The lowest ¹P° level of O⁶⁺, with all forces screened at κ = 1

Two electrons move in continuous space around a fixed nucleus of charge 8. In atomic units,
H = p₁²/2 + p₂²/2 − 8exp(−r₁)/r₁ − 8exp(−r₂)/r₂ + exp(−r₁₂)/r₁₂.
The ¹P° sector has L = 1, odd parity and symmetry in the positions of 1 and 2. Its continuum starts at E∞, the screened 1s energy of O⁷⁺. Enclose its lowest level E₁, relative to the binding energy B₁ = E∞ − E₁, taking the bound on E₂ from a homotopy.

Bounds and the final range are rounded outwards (lower ends down, upper ends up). Gaps and shortfalls come from the printed numbers, unless stated otherwise.

The start. Dropping exp(−r₁₂)/r₁₂ leaves H(0), two electrons in −8exp(−r)/r. Counting nodes in interval arithmetic gives −24.69623810 ≤ E∞ ≤ −24.69623809. Every other orbital lies above −2.5, and twice that exceeds E∞, so below E∞ one electron stays in 1s. Screening raises a level by between 0 and 8:
orbital | Coulomb | screened ≥ | Coulomb + 8
2p | −8.000 | −2.098 | 0
There is no 3p level below −0.04.
Adding E∞, the lowest ¹P° levels of H(0) are at least −26.795 (1s2p) and −24.737 (all the rest).

The homotopy. H(t) = H(0) + t exp(−r₁₂)/r₁₂ increases with t, so E₂ ≥ −24.737, which is H(0)'s bound, holds at t = 1 too, with no intermediate step.

Temple and Lehmann. Take the bound on E₂ as ρ = −24.737. No level lies between E₁ and ρ, so (H − E₁)(H + 24.737) ≥ 0. Any ψ with ⟨H⟩ < −24.737 and variance σ² then gives E₁ ≥ ⟨H⟩ − σ²/(−24.737 − ⟨H⟩). Temple's bound uses the lowest Rayleigh–Ritz function, and Lehmann's the function that maximizes the right-hand side, among
ψ = [w₂P(Ω) + w₁P(Ω − 2)] exp(−8r₁ − 3.5r₂) + w₂P(Ω − 2) exp(−12r₁ − 12r₂) + (1 ↔ 2),
where wⱼ = xⱼ + iyⱼ, and each P(n) is any polynomial of degree n in r₁, r₂, r₁₂ (absent for n < 0). The table gives the Ritz upper bound, that function's variance, the two lower bounds, and the gap from Lehmann to Ritz.
Ω | terms | Ritz | σ² | Temple | Lehmann | gap/B₁ | seconds
0 | 1 | −25.68 | 1.57 | −27.4 | −27.4 | 1.5 | 0.03
1 | 4 | −25.80 | 0.964 | −26.71 | −26.46 | 0.57 | 0.05
2 | 12 | −25.84 | 0.224 | −26.05 | −25.96 | 0.10 | 0.2
3 | 28 | −25.845 | 0.0434 | −25.885 | −25.865 | 0.017 | 0.4
4 | 55 | −25.84583 | 0.00730 | −25.8525 | −25.8486 | 0.0024 | 1
5 | 96 | −25.845888 | 8.51e-4 | −25.84666 | −25.84620 | 2.7e-4 | 3
6 | 154 | −25.8458935 | 9.95e-5 | −25.845984 | −25.845925 | 2.7e-5 | 5
Interval arithmetic certifies −25.845925 ≤ E₁ ≤ −25.8458935, and the upper bound gives the scale B₁ ≈ 1.150.

A certificate of 8 terms:
ψ = (1 + 0.24r₂ − 0.94r₁r₂ + 0.95r₁r₁₂ + 0.35r₂³ + 0.43r₁²r₂ + 0.73r₁r₂r₁₂ − 0.74r₁r₁₂²) w₂ exp(−8r₁ − 3.5r₂) + (1 ↔ 2)
has ⟨H⟩ ≈ −25.840 and σ² ≈ 0.177. Subtracting 0.177/1.103 gives E₁ ≥ −26.01, which is 0.14 B₁ short of the upper bound. Refitting without each term in turn, with unrounded coefficients, multiplies the shortfall by 25, 1.5, 2.8, 3.0, 2.1, 1.5, 1.6, 1.7.

What mattered for E₁. With the space at Ω = 5 restricted in one way at a time, the unrounded bounds lie this far from the unrounded Ritz value at Ω = 6, in units of B₁:
restriction | terms | Ritz above | Lehmann below
full space | 96 | 4.0e-6 | 2.7e-4
without exp(−12r₁ − 12r₂) | 76 | 1.6e-5 | 0.0022
no r₁₂ in P | 41 | 0.0038 | 0.34
even powers of r₁₂ in P | 60 | 7.8e-4 | 0.21
P linear in r₁₂ | 68 | 1.4e-4 | 0.031
P quadratic in r₁₂ | 84 | 1.0e-5 | 0.0024
only the factor w₂ | 76 | 4.9e-6 | 2.9e-4

What follows. One unit of energy is about 27.211 eV, and the approximate values come from the lower ends. The last 2 columns show how far each lower bound falls short of the best upper one, divided by that level's scale.
k | Bₖ | ≈ Bₖ in eV | H(0) | Lehmann
1 | 1.1496554 to 1.1496870 | 31.3 | 0.83 | 2.7e-5
Any second ¹P° level is bound by at most 0.041.